Rydberg blockade on a 7×6 array, at detuning Δ = 1

42 atoms sit on a square grid of spacing 1:
  1  2  3  4  5  6
  7  8  9 10 11 12
 13 14 15 16 17 18
 19 20 21 22 23 24
 25 26 27 28 29 30
 31 32 33 34 35 36
 37 38 39 40 41 42
A radius of 1.2 blockades 71 pairs. No such pair may be doubly excited. In units of half the Rabi frequency, H = −Σ σˣᵢ − Δk on the allowed configurations, where k counts excited atoms and Δ = 1. Bound the lowest energy E₀.

Bounds, including those on Hψ/ψ, ⟨k⟩ and the cliques' levels, are rounded outwards (lower ones down, upper ones up). Widths come from the printed bounds.

Keeping the blockade only inside the cliques {1,7}, {2,3}, {4,5}, {6,12}, {8,9}, {10,11}, {13,14}, {15,16}, {17,18}, {19,25}, {20,21}, {22,28}, {23,24}, {26,27}, {29,30}, {31,37}, {32,33}, {34,35}, {36,42}, {38,39}, {40,41} enlarges the space, which can only lower the energy. Each clique is then a superatom whose drive grows as √size, with lowest level −(1 + √(1 + 4×2))/2 = −2, so E₀ ≥ −21×2 = −42. Keeping it inside the larger parts {1…21} and {22…42}, with 11,160 and 11,160 states, certified diagonalization gives E₀ ≥ −17.884 − 17.884 = −35.768.

Off-diagonal elements are ≤ 0, so E₀ ≥ min Hψ/ψ for any ψ > 0 (Barta). The N(k) configurations with k excitations leave at most F(k) atoms free to be excited. Take ψ = 1ᵏ. Then Hψ/ψ (last column) is lowest for an excited set that leaves the most free:
k | N | F | −k − k − F ≥
0 | 1 | 42 | −42
1 | 42 | 39 | −41
2 | 790 | 36 | −40
3 | 8818 | 34 | −40
4 | 65,272 | 32 | −40
5 | 339,330 | 29 | −39
6 | 1,280,832 | 27 | −39
7 | 3,581,924 | 25 | −39
8 | 7,514,182 | 23 | −39
9 | 11,913,128 | 21 | −39
10 | 14,335,984 | 19 | −39
11 | 13,127,768 | 17 | −39
12 | 9,165,304 | 15 | −39
13 | 4,890,356 | 13 | −39
14 | 2,002,228 | 11 | −39
15 | 633,072 | 10 | −40
16 | 155,896 | 8 | −40
17 | 30,142 | 6 | −40
18 | 4592 | 4 | −40
19 | 544 | 3 | −41
20 | 46 | 1 | −41
21 | 2 | 0 | −42
So this ψ gives E₀ ≥ −42.00. From above, ψ = 2ᵏ weights the rows by N×4ᵏ, mostly k = 11 (1.6%), k = 12 (4.4%), k = 13 (9.4%), k = 14 (15.4%), k = 15 (19.5%), k = 16 (19.2%), k = 17 (14.9%), k = 18 (9.1%), k = 19 (4.3%) and k = 20 (1.5%). The unrounded weights give ⟨k⟩ ≥ 15.454, so E₀ ≤ −(1 + 2/2)⟨k⟩ ≤ −30.90.

Now let ψ be any function of k. Barta gives E₀ ≥ −39.32 if every ratio r(k) = ψ(k+1)/ψ(k) has F(k)r(k) ≤ 39.32 − k − k/r(k−1). Rounding each down:
  r(0) = 39.32/42 → 0.936
  r(1) = (39.32 − 1 − 1/0.936)/39 → 0.955
  r(2) = (39.32 − 2 − 2/0.955)/36 → 0.978
  r(3) = (39.32 − 3 − 3/0.978)/34 → 0.978
  then 0.975, 1.006, 1.013, 1.016, 1.019, 1.023, 1.028, 1.036, 1.049, 1.071, 1.113, 1.084, 1.069, 1.069, 1.12, 1.118, 1.43
and finally 39.32 − 21 − 21/1.43 ≈ 3.6 ≥ 0. This is a tridiagonal eigenproblem with squared off-diagonals (k+1)F(k) = 42, 78, 108, 136, 160, 174, 189, 200, 207, 210, 209, 204, 195, 182, 165, 160, 136, 108, 76, 60, 21. Rayleigh's upper bound replaces F(k) by its mean (k+1)N(k+1)/N(k), giving 42, 75.2, 100, 118, 130, 136, 137, 134, 128, 120, 111, 101, 90.2, 80.2, 71.1, 63.0, 55.9, 49.4, 42.8, 33.8, 19.2.

Barta's and Rayleigh's bounds, each optimized separately, with parameters counted after symmetry and widths relative to the 10.13 that driving provably gains below −21:
  ψ(k), from the two tridiagonal eigenvalues (21 parameters): [−39.32, −31.13], 81%
The larger parts do better from below, and narrow that to [−35.768, −31.13], 46%.

Elsewhere ψ(k) gives [−9.12, −8.63] at Δ = −4, [−27.60, −22.02] at Δ = 0, [−54.50, −48.85] at Δ = 2 and [−421.08, −420.95] at Δ = 20. For large Δ the ends approach −21Δ − 21/Δ and −21Δ − 19.2/Δ.